Proving which of two geometries is lower

Example 1: H₃C···H···PH₂ with H1 1.31 Å from C and 1.62 Å from P (doublet), in the valence orbitals of 6-31G

A. The reacting complex H₃C···H···PH₂, with H1 1.09 Å from C and 2.68 Å from P, in a straight line. Its nuclei are fixed at these points, in Å:
H1 −0.03 0 −1.29
C 0.004 0 −2.379
H3 −0.691 0.736 −2.762
H4 −0.269 −0.98 −2.749
H5 1.005 0.244 −2.708
P −0.115 0 1.389
H7 0.842 −1 1.474
H8 0.842 1 1.474
We keep 15 electrons in 14 localized ROHF/6-31G valence orbitals of the doublet, freeze 12 core electrons and leave out everything beyond the span of the intrinsic atomic orbitals (built on a minimal ANO-RCC basis). They are 7 filled, 1 half filled and 6 empty valence. Its Hartree–Fock energy is −381.98446 hartree.

B. The reacting complex H₃C···H···PH₂, with H1 1.31 Å from C and 1.62 Å from P, in a straight line. The nuclei that differ from A's are at H1 −0.037 0 −1.069; P −0.088 0 0.55; H7 0.869 −1 0.635; H8 0.869 1 0.635. We keep 15 electrons in 14 localized ROHF/6-31G valence orbitals of the doublet, freeze 12 core electrons and leave out everything beyond the span of the intrinsic atomic orbitals (built on a minimal ANO-RCC basis). They are 7 filled, 1 half filled and 6 empty valence. Its Hartree–Fock energy is −381.92098 hartree.

Each has a Hamiltonian H in its orbitals, defined by its integrals rounded to doubles. Let E(A) and E(B) be their lowest doublet energies, in this finite basis and not the continuum. They are in millihartree, each measured from its own Hartree–Fock energy as rounded above. Hartree–Fock means the solution that our iterations reach, which need not be the lowest. Bounds are proved, rounding errors included, and other numbers are only computed. The bounds on each energy are rounded outwards, and their sums and differences come from the printed numbers. A solve can stop short of its optimum, usually by under 0.1 millihartree, so two solves of the same program can differ slightly. We want the change in total energy from A to B, with the nuclei fixed. Hartree–Fock puts it at 63.48, so it is D = 63.48 + E(B) − E(A).

To gauge the correlation, we look at some of the strongest pair excitations, which move both electrons of a filled orbital i to an empty one a. Each couples to Hartree–Fock by K = (ia|ia) and lies Δ above it, so mixing in that one alone changes the energy by Δ/2 − √(Δ²/4 + K²).
A. Pair excitations: σ(C–H4) → σ*(C–H4) has K = 157 and Δ = 1691, which give −14.5; σ(H1–C) → σ*(H1–C) has K = 157 and Δ = 1724, which give −14.2.
B. Pair excitations: σ(C–H3) → σ*(C–H3) has K = 155 and Δ = 1714, which give −13.9; σ(C–H5) → σ*(C–H5) has K = 155 and Δ = 1717, which give −13.9.

A lower bound L comes from a semidefinite program that writes H − L as a sum of squares, plus terms that vanish at this electron number and spin. The P, Q and G conditions supply the squares O†O in which O is a sum of terms a_p a_q (P), of terms a†_p a†_q (Q), or of terms a†_p a_q and a constant (G). The T2′ condition supplies (C + u)†(C + u) + (C + v)(C + v)†, whose three-body parts cancel. Here C is a sum of cubic terms a†_p a_q a_r, and u and v are sums of single annihilators. We take the state with S_z = S, and use the terms of T2′ that change S_z by ½. The dual program minimizes the energy over one- and two-electron density matrices that give the vanishing terms a zero mean and no allowed square a negative one. No real state need have these relaxed density matrices. A square's mean is a quadratic form in its coefficients, so each condition says that this form's matrix has no negative eigenvalue. To write it, we normal-order the terms with respect to Hartree–Fock, and count distinct products of spin-orbital operators as orthonormal.

Upper bounds come from selected-CI trial states. For each energy we try two or more choices of orbitals and starting point, suggested by a rough solve with T2′ in full, and keep the most promising.

Errors don't cancel when we bound each energy separately: a lower bound on D needs lower bounds on the energies that it adds and upper bounds on those that it subtracts. We first compute a series of bounds on each energy, from cheap to costly. To see which of them matter for D, we then start from the cheapest and bring in the others one at a time. Each step goes where the slack is, as judged from the bounds already in use. We estimate each energy as its trial state's plus the second-order perturbation correction, and a bound's slack as its distance from that estimate. If a lower bound passes the estimate, we measure the slack from that bound instead. Where a second-order correction has too many terms to sum, we estimate it from a random sample of them. Until the sign of D is proved, we aim to prove the sign of its present estimate. A lower bound is raised by allowing T2′ on more index triples pqr, with any u and v. Occupied means filled or half filled in Hartree–Fock. We give the lowest eigenvalue of that T2′ matrix at the previous lower bound's relaxed density matrices, in thousandths. A negative eigenvalue is a violation, and any above −0.05 is shown as 0.

We start with the smallest trial states, and the lower bounds from P, Q and G alone:
energy | determinants | in | upper bound | correction | estimate | lower bound
E(A) | 1,000 | localized orbitals | −106.93 | −9.74 | −116.67 | −137.22
E(B) | 2,000 | localized orbitals | −122.62 | −2.24 | −124.86 | −155.25
So D ≥ 63.48 − 155.25 + 106.93 = 15.16 and D ≤ 63.48 − 122.62 + 137.22 = 78.08, and we estimate D ≈ 55.29.

That already proves that A lies below B. We go on to narrow the interval.

Step 1. The slack that we can reduce is 20.55 below E(A), 9.74 above E(A), 30.39 below E(B) and 2.24 above E(B).
We take the next lower bound on E(B), which allows T2′ on the 896 triples with q and r occupied, where the lowest eigenvalue is −17.4. Then E(B) ≥ −136.91, which gains 18.34.
So D ≥ 63.48 − 136.91 + 106.93 = 33.50.

Step 2. The slack that we can reduce is 20.55 below E(A), 9.74 above E(A), 12.05 below E(B) and 2.24 above E(B).
We take the next lower bound on E(A), which allows T2′ on the 896 triples with q and r occupied, where the lowest eigenvalue is −15.2. Then E(A) ≥ −121.62, which gains 15.60.
So D ≤ 63.48 − 122.62 + 121.62 = 62.48.

Step 3. The slack that we can reduce is 4.95 below E(A), 9.74 above E(A), 12.05 below E(B) and 2.24 above E(B).
We take the next lower bound on E(B), which allows T2′ on all 2744 triples, where the lowest eigenvalue is −15.8. Then E(B) ≥ −125.36, which gains 11.55.
So D ≥ 63.48 − 125.36 + 106.93 = 45.05.

Step 4. The slack that we can reduce is 4.95 below E(A), 9.74 above E(A) and 2.24 above E(B).
We take the next trial state for E(A), of about 10,000 determinants. Then E(A) ≤ −113.44, which gains 6.51, and the correction of −0.17 makes the estimate −113.61.
So D ≥ 63.48 − 125.36 + 113.44 = 51.56.

Step 5. The slack that we can reduce is 8.01 below E(A), 0.17 above E(A) and 2.24 above E(B).
We take the next lower bound on E(A), which allows T2′ on all 2744 triples, where the lowest eigenvalue is −16.7. Then E(A) ≥ −113.86, which gains 7.76.
So D ≤ 63.48 − 122.62 + 113.86 = 54.72.

Step 6. The slack that we can reduce is 0.17 above E(A) and 2.24 above E(B).
We take the next trial state for E(B), of about 40,000 determinants. Then E(B) ≤ −124.79, which gains 2.17, and the correction of −0.13 makes the estimate −124.92.
So D ≤ 63.48 − 124.79 + 113.86 = 52.55.

Step 7. The slack that we can reduce is 0.17 above E(A) and 0.13 above E(B).
We take the next trial state for E(A), of about 200,000 determinants. Then E(A) ≤ −113.61, which gains 0.17, and the correction of 0.00 makes the estimate −113.61.
So D ≥ 63.48 − 125.36 + 113.61 = 51.73.

Step 8. The slack that we can reduce is 0.13 above E(B).
We take the next trial state for E(B), of about 800,000 determinants. Then E(B) ≤ −124.92, which gains 0.13, and the correction of 0.00 makes the estimate −124.92.
So D ≤ 63.48 − 124.92 + 113.86 = 52.42.

In the end 51.73 ≤ D ≤ 52.42, which is about 32.5 to 32.9 kcal/mol. The estimated slack that remains is 0.69 in the lower bounds and 0.00 in the upper bounds.

Example 2: Br···H···C≡CH with H1 1.44 Å from Br and 1.75 Å from C3 (doublet), in 6-31G

The definitions and methods carry over from above, with every symbol now referring to this example.

A. The reacting complex Br···H···C≡CH, with H1 1.41 Å from Br and 2.34 Å from C3, in a straight line. Its nuclei are fixed at these points, in Å:
H1 0 0 0.194
Br 0 0 −1.216
C3 0 0 2.534
C4 0 0 3.728
H5 0 0 4.778
We keep 17 electrons in 33 localized ROHF/6-31G orbitals of the doublet, and freeze 32 core electrons. They are 8 filled, 1 half filled, 5 empty valence and 19 outer. Its Hartree–Fock energy is −2648.72627 hartree.

B. The reacting complex Br···H···C≡CH, with H1 1.44 Å from Br and 1.75 Å from C3, in a straight line. The nuclei that differ from A's are at H1 0 0 0.784; Br 0 0 −0.656. We keep 17 electrons in 33 localized ROHF/6-31G orbitals of the doublet, and freeze 32 core electrons. They are 8 filled, 1 half filled, 5 empty valence and 19 outer. Its Hartree–Fock energy is −2648.72003 hartree.

Let E(A) and E(B) be their lowest doublet energies, in this finite basis and not the continuum. They are in millihartree, each measured from its own Hartree–Fock energy as rounded above. We want the change in total energy from A to B, with the nuclei fixed. Hartree–Fock puts it at 6.24, so it is D = 6.24 + E(B) − E(A).

A. Pair excitations: πx(C3–C4) → πx*(C3–C4) has K = 142 and Δ = 766, which give −25.5; σ(H1–Br) → σ*(H1–Br) has K = 139 and Δ = 1357, which give −14.1.
B. Pair excitations: πx(C3–C4) → πx*(C3–C4) has K = 142 and Δ = 764, which give −25.5; σ(C4–H5) → σ*(C4–H5) has K = 158 and Δ = 1927, which give −12.9.

Occupied means filled or half filled in Hartree–Fock, and outer orbitals are the empty ones beyond the valence shells.

We start with the smallest trial states, and the lower bounds from P, Q and G alone:
energy | determinants | in | upper bound | correction | estimate | lower bound
E(A) | 2,000 | localized orbitals | −222.44 | −23.26 | −245.70 | −307.10
E(B) | 998 | localized orbitals | −200.46 | −55.78 | −256.24 | −322.70
So D ≥ 6.24 − 322.70 + 222.44 = −94.02 and D ≤ 6.24 − 200.46 + 307.10 = 112.88, and we estimate D ≈ −4.30.

Step 1, aiming to prove D < 0. The slack that we can reduce is 61.40 below E(A) and 55.78 above E(B).
We take the next lower bound on E(A), which allows T2′ on the 6561 triples with at least two indices occupied, where the lowest eigenvalue is −36.1. Then E(A) ≥ −274.58, which gains 32.52.
So D ≤ 6.24 − 200.46 + 274.58 = 80.36.

Step 2, aiming to prove D < 0. The slack that we can reduce is 28.88 below E(A) and 55.78 above E(B).
We take the next trial state for E(B), of about 9,900 determinants. Then E(B) ≤ −240.01, which gains 39.55, and the correction of −12.55 makes the estimate −252.56.
So D ≤ 6.24 − 240.01 + 274.58 = 40.81.

Step 3, aiming to prove D < 0. The slack that we can reduce is 28.88 below E(A) and 12.55 above E(B).
We take the next lower bound on E(A), which allows T2′ on the 16929 triples with q or r occupied, where the lowest eigenvalue is −6.1. Then E(A) ≥ −256.85, which gains 17.73.
So D ≤ 6.24 − 240.01 + 256.85 = 23.08.

Step 4, aiming to prove D < 0. The slack that we can reduce is 11.15 below E(A) and 12.55 above E(B).
We take the next trial state for E(B), of about 49,000 determinants. Then E(B) ≤ −247.58, which gains 7.57, and the correction of −6.59 makes the estimate −254.17.
So D ≤ 6.24 − 247.58 + 256.85 = 15.51.

Step 5, aiming to prove D < 0. The slack that we can reduce is 11.15 below E(A) and 6.59 above E(B).
We take the next lower bound on E(A), which allows T2′ on all 35937 triples, where the lowest eigenvalue is −2.9. Then E(A) ≥ −250.59, which gains 6.26.
So D ≤ 6.24 − 247.58 + 250.59 = 9.25.

Step 6, aiming to prove D < 0. The slack that we can reduce is 6.59 above E(B).
We take the next trial state for E(B), of about 490,000 determinants. Then E(B) ≤ −252.86, which gains 5.28, and the correction of −2.18 makes the estimate −255.04.
So D ≤ 6.24 − 252.86 + 250.59 = 3.97.

Step 7, aiming to prove D < 0. The slack that we can reduce is 2.18 above E(B).
We take the next trial state for E(B), of about 3 million determinants. Then E(B) ≤ −254.36, which gains 1.50, and the correction of −0.62 makes the estimate −254.98.
So D ≤ 6.24 − 254.36 + 250.59 = 2.47.

We have no more bounds that could help to prove D < 0. We narrow the interval from its other side.

Step 8. The slack that we can reduce is 23.26 above E(A) and 67.72 below E(B).
We take the next lower bound on E(B), which allows T2′ on the 6561 triples with at least two indices occupied, where the lowest eigenvalue is −36.5. Then E(B) ≥ −284.38, which gains 38.32.
So D ≥ 6.24 − 284.38 + 222.44 = −55.70.

Step 9. The slack that we can reduce is 23.26 above E(A) and 29.40 below E(B).
We take the next lower bound on E(B), which allows T2′ on the 16929 triples with q or r occupied, where the lowest eigenvalue is −6.4. Then E(B) ≥ −264.20, which gains 20.18.
So D ≥ 6.24 − 264.20 + 222.44 = −35.52.

Step 10. The slack that we can reduce is 23.26 above E(A) and 9.22 below E(B).
We take the next trial state for E(A), of about 20,000 determinants. Then E(A) ≤ −240.03, which gains 17.59, and the correction of −7.75 makes the estimate −247.78.
So D ≥ 6.24 − 264.20 + 240.03 = −17.93.

Step 11. The slack that we can reduce is 7.75 above E(A) and 9.22 below E(B).
We take the next lower bound on E(B), which allows T2′ on all 35937 triples, where the lowest eigenvalue is −3.1. Then E(B) ≥ −257.31, which gains 6.89.
So D ≥ 6.24 − 257.31 + 240.03 = −11.04.

Step 12. The slack that we can reduce is 7.75 above E(A).
We take the next trial state for E(A), of about 400,000 determinants. Then E(A) ≤ −246.97, which gains 6.94, and the correction of −1.76 makes the estimate −248.73.
So D ≥ 6.24 − 257.31 + 246.97 = −4.10.

Step 13. The slack that we can reduce is 1.76 above E(A).
We take the next trial state for E(A), of about 2 million determinants. Then E(A) ≤ −248.12, which gains 1.15, and the correction of −0.57 makes the estimate −248.69.
So D ≥ 6.24 − 257.31 + 248.12 = −2.95.

In the end −2.95 ≤ D ≤ 2.47, which is about −1.9 to 1.5 kcal/mol, and its sign stays unproved. The estimated slack that remains is 4.23 in the lower bounds and 1.19 in the upper bounds.

Example 3: Cu(NH₃)H₂ with its Cu–N bond stretched to 2.25 Å (doublet), in the valence orbitals of 6-31G

The definitions and methods carry over from above, with every symbol now referring to this example.

A. Cu(NH₃)H₂, trigonal planar at the metal. Its nuclei are fixed at these points, in Å:
Cu −0.469 0 0
N 1.491 0 0
H3 1.873 −0.946 0
H4 1.873 0.473 0.819
H5 1.873 0.473 −0.819
H6 −1.224 0 −1.308
H7 −1.224 0 1.308
We keep 21 electrons in 15 localized ROHF/6-31G valence orbitals of the doublet, freeze 20 core electrons and leave out everything beyond the span of the intrinsic atomic orbitals (built on a minimal ANO-RCC basis, with no 4p shell on Cu). They are 10 filled, 1 half filled and 4 empty valence. Its Hartree–Fock energy is −1695.93936 hartree.

B. Cu(NH₃)H₂, trigonal planar at the metal, with its Cu–N bond stretched from 1.96 to 2.25 Å. The nuclei that differ from A's are at Cu −0.759 0 0; H6 −1.514 0 −1.308; H7 −1.514 0 1.308. We keep 21 electrons in 15 localized ROHF/6-31G valence orbitals of the doublet, freeze 20 core electrons and leave out everything beyond the span of the intrinsic atomic orbitals (built on a minimal ANO-RCC basis, with no 4p shell on Cu). They are 10 filled, 1 half filled and 4 empty valence. Its Hartree–Fock energy is −1695.94521 hartree.

Let E(A) and E(B) be their lowest doublet energies, in this finite basis and not the continuum. They are in millihartree, each measured from its own Hartree–Fock energy as rounded above. We want the change in total energy from A to B, with the nuclei fixed. Hartree–Fock puts it at −5.85, so it is D = −5.85 + E(B) − E(A).

A. Pair excitations: σ(N–H3) → σ*(N–H3) has K = 171 and Δ = 1861, which give −15.6; σ(N–H5) → σ*(N–H5) has K = 170 and Δ = 1864, which give −15.4.
B. Pair excitations: σ(N–H3) → σ*(N–H3) has K = 171 and Δ = 1852, which give −15.7; σ(N–H4) → σ*(N–H4) has K = 171 and Δ = 1854, which give −15.6.

Occupied means filled or half filled in Hartree–Fock.

We start with the smallest trial states, and the lower bounds from P, Q and G alone:
energy | determinants | in | upper bound | correction | estimate | lower bound
E(A) | 2,000 | localized orbitals | −76.49 | −0.46 | −76.95 | −90.74
E(B) | 993 | natural orbitals | −74.55 | −3.03 | −77.58 | −90.33
So D ≥ −5.85 − 90.33 + 76.49 = −19.69 and D ≤ −5.85 − 74.55 + 90.74 = 10.34, and we estimate D ≈ −6.48.

Step 1, aiming to prove D < 0. The slack that we can reduce is 13.79 below E(A) and 3.03 above E(B).
We take the next lower bound on E(A), which allows T2′ on the 2783 triples with at least two indices occupied, where the lowest eigenvalue is −10.4. Then E(A) ≥ −79.27, which gains 11.47.
So D ≤ −5.85 − 74.55 + 79.27 = −1.13.

That proves that B lies below A. We go on to narrow the interval.

Step 2. The slack that we can reduce is 2.32 below E(A), 0.46 above E(A), 12.75 below E(B) and 3.03 above E(B).
We take the next lower bound on E(B), which allows T2′ on the 2783 triples with at least two indices occupied, where the lowest eigenvalue is −10.5. Then E(B) ≥ −79.54, which gains 10.79.
So D ≥ −5.85 − 79.54 + 76.49 = −8.90.

Step 3. The slack that we can reduce is 2.32 below E(A), 0.46 above E(A), 1.96 below E(B) and 3.03 above E(B).
We take the next trial state for E(B), of about 9,900 determinants. Then E(B) ≤ −77.38, which gains 2.83, and the correction of −0.09 makes the estimate −77.47.
So D ≤ −5.85 − 77.38 + 79.27 = −3.96.

Step 4. The slack that we can reduce is 2.32 below E(A), 0.46 above E(A) and 2.07 below E(B).
We take the next lower bound on E(A), which allows T2′ on the 3311 triples with at least one index occupied, where the lowest eigenvalue is −1.7. Then E(A) ≥ −77.36, which gains 1.91.
So D ≤ −5.85 − 77.38 + 77.36 = −5.87.

Step 5. The slack that we can reduce is 0.41 below E(A), 0.46 above E(A) and 2.07 below E(B).
We take the next lower bound on E(B), which allows T2′ on the 3311 triples with at least one index occupied, where the lowest eigenvalue is −1.4. Then E(B) ≥ −77.82, which gains 1.72.
So D ≥ −5.85 − 77.82 + 76.49 = −7.18.

Step 6. The slack that we can reduce is 0.41 below E(A), 0.46 above E(A) and 0.35 below E(B).
We take the next trial state for E(A), of about 40,000 determinants. Then E(A) ≤ −76.98, which gains 0.49, and the correction of −0.01 makes the estimate −76.99.
So D ≥ −5.85 − 77.82 + 76.98 = −6.69.

Step 7. The slack that we can reduce is 0.37 below E(A) and 0.35 below E(B).
We take the next lower bound on E(A), which allows T2′ on all 3375 triples, where the lowest eigenvalue is −0.1. Then E(A) ≥ −77.26, which gains 0.10.
So D ≤ −5.85 − 77.38 + 77.26 = −5.97.

Step 8. The slack that we can reduce is 0.35 below E(B).
We take the next lower bound on E(B), which allows T2′ on all 3375 triples, where the lowest eigenvalue is −0.2. Then E(B) ≥ −77.71, which gains 0.11.
So D ≥ −5.85 − 77.71 + 76.98 = −6.58.

In the end −6.58 ≤ D ≤ −5.97, which is about −4.1 to −3.7 kcal/mol. The estimated slack that remains is 0.51 in the lower bounds and 0.10 in the upper bounds.